Which of P, Q, G, T1 and T2 are needed: 10 electrons in 8 orbitals of triplet pyruvic acid

Triplet pyruvic acid (C₃H₄O₃, SMILES CC(=O)C(=O)O, with its heavy atoms numbered from the left). Its heavy atoms lie in the xy plane. Bond lengths in Å: C1–C2 1.51; C2–O3 1.24; C2–C4 1.46; C4–O5 1.23. We keep 10 electrons in 8 localized ROHF/6-31G orbitals of the triplet, and freeze the other 36. Filled in the mean field: 1 = σ(C1–C2), 2 = πz(C2–O3), 3 = πz(C4–O5), 4 = p(O5). Half filled: 5 = p(O3), 6 = πz*(C2–O3). Empty: 7 = πz*(C2–C4–O5), 8 = σ*(C1–C2).

H = Σ h_pq E_pq + ½ Σ (pq|rs)(E_pq E_rs − δ_qr E_ps), where E_pq = a_p†a_q + b_p†b_q, and a and b annihilate up and down electrons. Our bounds are for this finite model, defined by these rounded integrals, with h_pq = h_qp, (pq|rs) = (qp|rs) = (rs|pq) and all others zero. Repulsion integrals under 10 were replaced by their mean field. All energies are in millihartree.
h11 = −3736, h22 = −3655, h33 = −3517, h44 = −3567, h55 = −3584, h66 = −3254, h77 = −2990, h88 = −2688, h14 = 17, h15 = 144, h18 = 335, h23 = −7, h26 = −3, h27 = −34, h36 = 61, h37 = −200, h45 = −3, h58 = 95, h67 = −67
(11|11) = 671, (11|22) = 336, (11|33) = 225, (11|44) = 215, (11|55) = 326, (11|66) = 411, (11|77) = 299, (11|88) = 622, (22|22) = 673, (22|33) = 180, (22|44) = 166, (22|55) = 638, (22|66) = 402, (22|77) = 259, (22|88) = 322, (33|33) = 584, (33|44) = 579, (33|55) = 180, (33|66) = 283, (33|77) = 451, (33|88) = 219, (44|44) = 725, (44|55) = 168, (44|66) = 263, (44|77) = 408, (44|88) = 210, (55|55) = 748, (55|66) = 370, (55|77) = 250, (55|88) = 312, (66|66) = 429, (66|77) = 349, (66|88) = 397, (77|77) = 488, (77|88) = 292, (88|88) = 627
(15|15) = 29, (16|16) = 28, (17|17) = 10, (18|18) = 146, (25|25) = 32, (26|26) = 91, (27|27) = 17, (34|34) = 27, (36|36) = 43, (37|37) = 112, (58|58) = 19, (67|67) = 80, (68|68) = 19
(11|15) = 62, (11|18) = −35, (11|23) = 11, (11|26) = 58, (11|27) = 39, (11|36) = 36, (11|37) = −10, (11|58) = 21, (11|67) = 95, (22|15) = −62, (22|18) = −58, (22|26) = −126, (22|27) = −30, (22|36) = 36, (22|37) = −15, (22|45) = 28, (22|58) = −54, (22|67) = 93, (33|18) = −19, (33|23) = −11, (33|26) = 34, (33|36) = −76, (33|37) = 72, (33|45) = −25, (33|67) = −101, (44|18) = −12, (44|23) = −14, (44|26) = 30, (44|36) = −97, (44|37) = 117, (44|45) = −37, (44|67) = −97, (55|15) = −81, (55|18) = −38, (55|26) = −133, (55|27) = −36, (55|36) = 32, (55|37) = −17, (55|45) = 34, (55|58) = −67, (55|67) = 76, (66|18) = −86, (66|26) = 29, (66|27) = 22, (66|36) = 31, (66|37) = −12, (66|58) = −16, (66|67) = 69, (77|18) = −53, (77|26) = 41, (77|37) = −42, (77|67) = −52, (88|15) = 58, (88|23) = 11, (88|26) = 57, (88|27) = 38, (88|36) = 35, (88|37) = −10, (88|58) = 28, (88|67) = 91
(12|16) = 12, (12|68) = −10, (15|18) = 15, (15|26) = 32, (15|27) = 12, (15|58) = 18, (16|17) = 16, (16|28) = −10, (16|68) = −21, (16|78) = −13, (17|68) = −12, (18|26) = −24, (18|27) = −16, (18|36) = −14, (18|58) = 31, (18|67) = −34, (25|56) = −14, (26|27) = 35, (26|58) = 21, (27|67) = 16, (34|47) = 13, (36|37) = −60, (36|67) = 28, (37|45) = −11, (45|67) = 11, (68|78) = 12

We want the energy E of the lowest triplet to within 3. In which order should the standard conditions be added, and which make others redundant? The variational 2-RDM (two-electron reduced density matrix) lower bound, or bootstrap, is a semidefinite program. Its unknowns are the one- and two-body moments (expectation values), and it minimizes ⟨H⟩ under conditions that the true state meets. The moments that it finds, the minimizer, need not be those of any state. They can be taken real, and averaged over spin rotations and the changes of orbitals' signs that leave H unchanged. For an open shell, averaging over rotations makes the program smaller but the bound weaker. They obey the sum rules ⟨N⟩ = 10, ⟨E_pq N⟩ = 10⟨E_pq⟩ and ⟨S²⟩ = 2. The usual conditions are ⟨O†O⟩ ≥ 0 for every O that removes two electrons (the P condition), adds two (Q) or moves one (G), and each splits into a singlet and a triplet block by the spin of O. We start with P alone. We leave aside doublet T2, which is by far the largest block. At each step we try several further conditions, and keep the cheapest that meets the target, or else the cheapest that gains at least two thirds as much as the best.

For orbital 1, say, α1 = a1†a1, β1 = b1†b1, α1′ = 1 − α1, n1 = E11, m1 = 2 − n1, q1 = n1 − 1, S1 is its spin, and z1 and s1 project on zero and single occupation. A configuration lists the number of electrons in each orbital. The upper bound comes from a trial state, here the lowest triplet eigenvector, at −20936.840. Its main configurations, with their weights rounded down, are 22221100 95.0%, 22021120 1.2%, 22121110 0.82%, 02221102 0.55%, 22021210 0.52%, 22121200 0.47%. Numbers are computed in floating point unless they are called proved. Proved bounds are rounded outwards. Unproved energies and gains can be off by 1 in their last digit, as we round them so that they add up. Working uses the printed numbers, an expectation value given without working uses the unrounded moments, and a 0 may be a small number rounded.

Step 1. P alone gives −29407.386, which leaves a gap of 8470.546. We show a few of the moments, rounded, in units of 10⁻³. We mostly pick ones that differ a lot from the trial state's, or that a test below depends on.
moment | meaning | trial state | minimizer
m2 | holes in πz(C2–O3) | 6 | −2564
m2m3 | holes in πz(C2–O3) times holes in πz(C4–O5) | 0 | 20054
m3m4 | holes in πz(C4–O5) times holes in p(O5) | 1 | −4114
S2·S3 | spin correlation of πz(C2–O3) and πz(C4–O5) | 0 | −2171
E63 | an electron from πz(C4–O5) to πz*(C2–O3) | 72 | −1195
E73 | an electron from πz(C4–O5) to πz*(C2–C4–O5) | −37 | 1512
E73m4 | an electron from πz(C4–O5) to πz*(C2–C4–O5), times holes in p(O5) | 1 | 3025
Against the trial state, the minimizer changes the terms of H that move no electrons by −5013.16. Among the others, it saves most on moving an electron from πz(C4–O5) to πz*(C2–C4–O5) (−1041.62), then an electron from πz(C4–O5) to πz*(C2–O3) (−932.17), then an electron from πz(C2–O3) to πz*(C2–O3) (−877.72).

To find the numbered tests, we scan thousands of simple inequalities at the minimizer, and pick a few that it breaks, favouring short ones with a large estimated gain.

(1) This tests the amplitude for moving an electron from πz(C4–O5) to πz*(C2–C4–O5) with the Q operators u = b3†b4†, v = b4†b6† and w = b4†b7†.
⟨u†u⟩ = ⟨β3′β4′⟩ = ⟨¼ m3m4 + ⅓ S3·S4⟩ = ¼(−4114) + ⅓(0) = −1028.5, which is already impossible
⟨v†v⟩ = ⟨β4′β6′⟩ = ⟨¼ m4 − ¼ m4q6 + ⅓ S4·S6⟩ = ¼(1996) − ¼(−410) + ⅓(0) = 601.5
⟨w†w⟩ = ⟨β4′β7′⟩ = ⟨½ m4 − ¼ m4n7 + ⅓ S4·S7⟩ = ½(1996) − ¼(1164) + ⅓(0) = 707
⟨u†v⟩ = ⟨b6†b3β4′⟩ = ⟨⅙ E63m4 + ⅙ E64E43⟩ = ⅙(−2390) + ⅙(−1195) = −597.5
⟨u†w⟩ = ⟨b7†b3β4′⟩ = ⟨⅙ E73m4 + ⅙ E74E43⟩ = ⅙(3025) + ⅙(1512) ≈ 756
⟨v†w⟩ = ⟨−b7†b6β4′⟩ = ⟨−⅙ E76m4 − ⅙ E74E46⟩ = −⅙(−728) − ⅙(−364) = 182
For O = 3u + v − w, ⟨O†O⟩ = 9(−1028.5) + 601.5 + 707 + 6(−597.5) − 6(756) − 2(182) = −16433, which is impossible. The trial state gives 0.8.

(2) This tests the spins and occupations of πz(C2–O3) and πz(C4–O5) with the G operators u = a2†a3 and v = b2†b3.
⟨u†u⟩ = ⟨α2′α3⟩ = ⟨½ m2 − ¼ m2m3 − ⅓ S2·S3⟩ = ½(−2564) − ¼(20054) − ⅓(−2171) ≈ −5572, which is already impossible
⟨v†v⟩ = ⟨β2′β3⟩ = ⟨½ m2 − ¼ m2m3 − ⅓ S2·S3⟩ = ½(−2564) − ¼(20054) − ⅓(−2171) ≈ −5572, which is already impossible
⟨u†v⟩ = ⟨a2†b3†b2a3⟩ = ⟨−⅔ S2·S3⟩ = −⅔(−2171) ≈ 1447
For O = u − v, ⟨O†O⟩ = −5572 + (−5572) − 2(1447) = −14038, which is impossible. The trial state gives 6.4.

Erdahl's T1 condition is ⟨O†O + OO†⟩ ≥ 0 for any sum O of products of three annihilators. The three-body terms cancel. T2 is like T1, but for products of a creator followed by two annihilators. Doublet or quartet limits O to that spin.
A condition's cost is its number of Lagrange multipliers: one for an equation or inequality, and r(r + 1)/2 for each spin block with r rows, which makes 6304 for P, Q and G. Its least eigenvalue is that of its matrix at the current minimizer, in the moments' units, with a row for each distinct product of operators. Its gain is the rise in the bound when we add it and solve again.
condition | cost | least eigenvalue | gain
singlet Q | 666 | −3994 | 5295.253
triplet Q | 406 | −1527 | 4909.510
singlet G | 2080 | −19966 | 8330.539
triplet G | 2080 | −9647 | 4925.439
doublet T1 | 14196 | −3996 | 7203.436
quartet T1 | 1596 | −1529 | 4325.314
quartet T2 | 25200 | −9650 | 7429.176
We keep singlet G, and the gap falls to 140.007.

Step 2.
moment | meaning | trial state | minimizer
m1 | holes in σ(C1–C2) | 19 | −254
m2 | holes in πz(C2–O3) | 6 | 302
q5 | excess electrons in p(O3) | 6 | 433
z4 | p(O5) empty | 0 | −94
E76 | an electron from πz*(C2–O3) to πz*(C2–C4–O5) | −6 | −339

(3) This tests a diagonal element of T2 on σ(C1–C2) and p(O5), with u = b1†a4b4, writing (u,v) for ⟨u†v + vu†⟩.
(u,u) = ⟨β1′α4β4 + β1α4′β4′⟩ = ⟨½ m1 + z4 − ½ m1m4⟩ = ½(−254) + (−94) − ½(−64) = −189, which is impossible. The trial state gives 9.6.

(4) X = α5 + β5 + α8 − 1 takes integer values, so X(X − 1) ≥ 0.
⟨½X(X − 1)⟩ = ⟨1 − α5 − β5 − α8 + α5β5 + α5α8 + β5α8⟩ = 1000 − 716 − 716 − 16 + 318 + 6 + 10 = −114, which is impossible. The trial state gives 0.2.

condition | cost | least eigenvalue | gain
singlet Q | 666 | −198 | 103.924
triplet Q | 406 | −153 | 18.495
triplet G | 2080 | −372 | 40.328
doublet T1 | 14196 | −193 | 97.969
quartet T1 | 1596 | −163 | 25.141
quartet T2 | 25200 | −465 | 43.483
The last addition has cut the gain of triplet Q from 4909.510 to 18.495. We keep singlet Q, and the gap falls to 36.083.

Step 3.
moment | meaning | trial state | minimizer
m4 | holes in p(O5) | 3 | 123
n7 | electrons in πz*(C2–C4–O5) | 46 | 121
z3 | πz(C4–O5) empty | 19 | 53
m1n8 | holes in σ(C1–C2) times electrons in σ*(C1–C2) | 28 | 49
E81² | a pair from σ(C1–C2) to σ*(C1–C2) | −151 | −271

(5) This tests a diagonal element of T1 on σ(C1–C2), p(O3) and σ*(C1–C2), with u = a1a5a8.
(u,u) = ⟨α1α5α8 + α1′α5′α8′⟩ = ⟨¼ m1 + ¼ n8 − ¼ m1q5 − ¼ m1n8 + ¼ q5n8 + ⅓ S1·S5 + ⅓ S1·S8 + ⅓ S5·S8⟩ = ¼(5) + ¼(34) − ¼(13) − ¼(49) + ¼(−3) + ⅓(−10) + ⅓(−12) + ⅓(1) = −13.5, which is impossible. The trial state gives 0.7.

(6) An odd number of electrons in p(O3) leaves a net spin. With Y = q5 and T = 2 S1 − 2 S3 + S5, Y + 2Tz is odd, so its square is at least 1, and averaging over rotations gives 3Y² + 4T² ≥ 3.
⟨Y²⟩ = ⟨1 − s5⟩ = 1000 − 933 = 67
⟨T²⟩ = ⟨3 s1 + 3 s3 + ¾ s5 − 8 S1·S3 + 4 S1·S5 − 4 S3·S5⟩ = 3(−37) + 3(−87) + ¾(933) − 8(0) + 4(−10) − 4(4) ≈ 272
⟨3Y² + 4T² − 3⟩ = 3(67) + 4(272) − 3000 = −1711, which is impossible. The trial state gives 196.

condition | cost | least eigenvalue | gain
triplet Q | 406 | −31 | 10.985
triplet G | 2080 | −53 | 12.220
doublet T1 | 14196 | −31 | 15.150
quartet T1 | 1596 | −21 | 6.138
quartet T2 | 25200 | −76 | 15.537
We keep triplet Q, and the gap falls to 25.098.

Step 4.
moment | meaning | trial state | minimizer
q5 | excess electrons in p(O3) | 6 | 91
s5 | p(O3) singly occupied | 992 | 909
z3 | πz(C4–O5) empty | 19 | 33
S3·S5 | spin correlation of πz(C4–O5) and p(O3) | 3 | 16
E62 | an electron from πz(C2–O3) to πz*(C2–O3) | 18 | 82
Against the trial state, the minimizer changes the terms of H that move no electrons by +51.42. Among the others, it saves most on moving an electron from πz(C2–O3) to πz*(C2–O3) (−18.78), then a pair from σ(C1–C2) to σ*(C1–C2) (−10.57), then a pair from πz(C4–O5) to πz*(C2–C4–O5) (−7.78).

T2′ extends T2 by letting each of its two squares add its own single annihilators, on any of the same orbitals, to O.
(7) This tests the spins and occupations of πz(C4–O5) and p(O3) with the T2′ operators u = b3†a3b5, v = α3′a5 and w = β3′a5.
(u,u) = ⟨α3β3′β5 + α3′β3β5′⟩ = ⟨½ m3 − z3 − ⅔ S3·S5⟩ = ½(72) − 33 − ⅔(16) ≈ −7.7, which is already impossible
(v,v) = ⟨α3′α5 + α3′α5′⟩ = ⟨½ m3⟩ = ½(72) = 36
(w,w) = ⟨β3′α5 + β3′α5′⟩ = ⟨½ m3⟩ = ½(72) = 36
(u,v) = ⟨−a3†b5†b3a5⟩ = ⟨⅔ S3·S5⟩ = ⅔(16) ≈ 10.7
(u,w) = ⟨a3†b5†b3a5⟩ = ⟨−⅔ S3·S5⟩ = −⅔(16) ≈ −10.7
(v,w) = ⟨α3′β3′⟩ = ⟨z3⟩ = 33
For O = 2u − v + w, (O,O) = 4(−7.7) + 36 + 36 − 4(10.7) + 4(−10.7) − 2(33) ≈ −110, which is impossible. The trial state gives 15.3.

(8) An odd number of electrons in p(O3) leaves a net spin. With Y = q5 and T = 2 S3 − S5 − 2 S8, Y + 2Tz is odd, so 3Y² + 4T² ≥ 3.
⟨Y²⟩ = ⟨1 − s5⟩ = 1000 − 909 = 91
⟨T²⟩ = ⟨3 s3 + ¾ s5 + 3 s8 − 4 S3·S5 − 8 S3·S8 + 4 S5·S8⟩ = 3(5) + ¾(909) + 3(1) − 4(16) − 8(7) + 4(−1) ≈ 576
⟨3Y² + 4T² − 3⟩ = 3(91) + 4(576) − 3000 = −423, which is impossible. The trial state gives 160.

condition | cost | least eigenvalue | gain
triplet G | 2080 | −13 | 5.179
doublet T1 | 14196 | −17 | 9.374
quartet T1 | 1596 | −6.2 | 1.295
quartet T2 | 25200 | −17 | 7.516
We keep doublet T1, and the gap falls to 15.724.

Step 5.
moment | meaning | trial state | minimizer
q5 | excess electrons in p(O3) | 6 | 58
s5 | p(O3) singly occupied | 992 | 941
m1q5 | holes in σ(C1–C2) times excess electrons in p(O3) | 3 | 14
S3·S5 | spin correlation of πz(C4–O5) and p(O3) | 3 | 12
E62 | an electron from πz(C2–O3) to πz*(C2–O3) | 18 | 58

(9) This tests the spins and occupations of σ(C1–C2), p(O3) and σ*(C1–C2) with the T1 operators u = a1b5a8 and v = b1a5a8.
(u,u) = ⟨α1β5α8 + α1′β5′α8′⟩ = ⟨¼ m1 + ¼ n8 − ¼ m1q5 − ¼ m1n8 + ¼ q5n8 − ⅓ S1·S5 + ⅓ S1·S8 − ⅓ S5·S8⟩ = ¼(21) + ¼(20) − ¼(14) − ¼(34) + ¼(2) − ⅓(−4) + ⅓(−3) − ⅓(−3) ≈ 0.1
(v,v) = ⟨β1α5α8 + β1′α5′α8′⟩ = ⟨¼ m1 + ¼ n8 − ¼ m1q5 − ¼ m1n8 + ¼ q5n8 − ⅓ S1·S5 − ⅓ S1·S8 + ⅓ S5·S8⟩ = ¼(21) + ¼(20) − ¼(14) − ¼(34) + ¼(2) − ⅓(−4) − ⅓(−3) + ⅓(−3) ≈ 0.1
(u,v) = ⟨−a1†b5†b1a5⟩ = ⟨⅔ S1·S5⟩ = ⅔(−4) ≈ −2.7
For O = u + v, (O,O) = 0.1 + 0.1 + 2(−2.7) = −5.2, which is impossible. The trial state gives 1.7.

(10) W = S3·S7 − 2 S3·S5 vanishes unless πz(C4–O5) has an unpaired electron. If only orbital 7 has one too, W ≥ −¾, and if only 5 has, W ≥ −½. If both have, W is −¼ in the quartet and ¼ ± ½√7 in the doublets. So, rounding down, W ≥ −(9/8) s3.
⟨(9/8) s3 + S3·S7 − 2 S3·S5⟩ = (9/8)(8) + (−2) − 2(12) = −17, which is impossible. The trial state gives 9.7.

condition | cost | least eigenvalue | gain
triplet G | 2080 | −7.7 | 2.939
quartet T1 | 1596 | −5.4 | 1.847
quartet T2 | 25200 | −8.8 | 2.969
The last addition has raised the gain of quartet T1 from 1.295 to 1.847. We keep triplet G, and the gap falls to 12.785.

We stop here, at our limit of five steps.

The bound falls short of the target.

We are left with singlet P, triplet P, singlet G, singlet Q, triplet Q, doublet T1 and triplet G, which cost 20500 and leave 12.785. For comparison, P, Q and G leave 19.919, and all nine blocks leave 12.287. Adding all of T2′ to those, at a cost of 164856, would leave 2.172.

For the member of the multiplet with Sz = S, which S₊ annihilates, instead of the average over rotations, P, Q and G alone would cost 18200 and leave an energy gap of 5.724.

For the conditions that we kept, the Lagrange multipliers write H as a constant plus terms with nonnegative expectation values (a sum-of-squares certificate, too long to print). Rounding them and the trial state, checking in exact arithmetic and rounding the result outwards proves −20949.626 ≤ E ≤ −20936.839.
Evaluating the certificate in the trial state shows where the remaining gap is, rounded so as to add up: 0.002 in singlet P, 5.811 in singlet G, 1.716 in singlet Q, 0.418 in triplet Q, 4.139 in doublet T1 and 0.699 in triplet G. The other condition has under 0.001.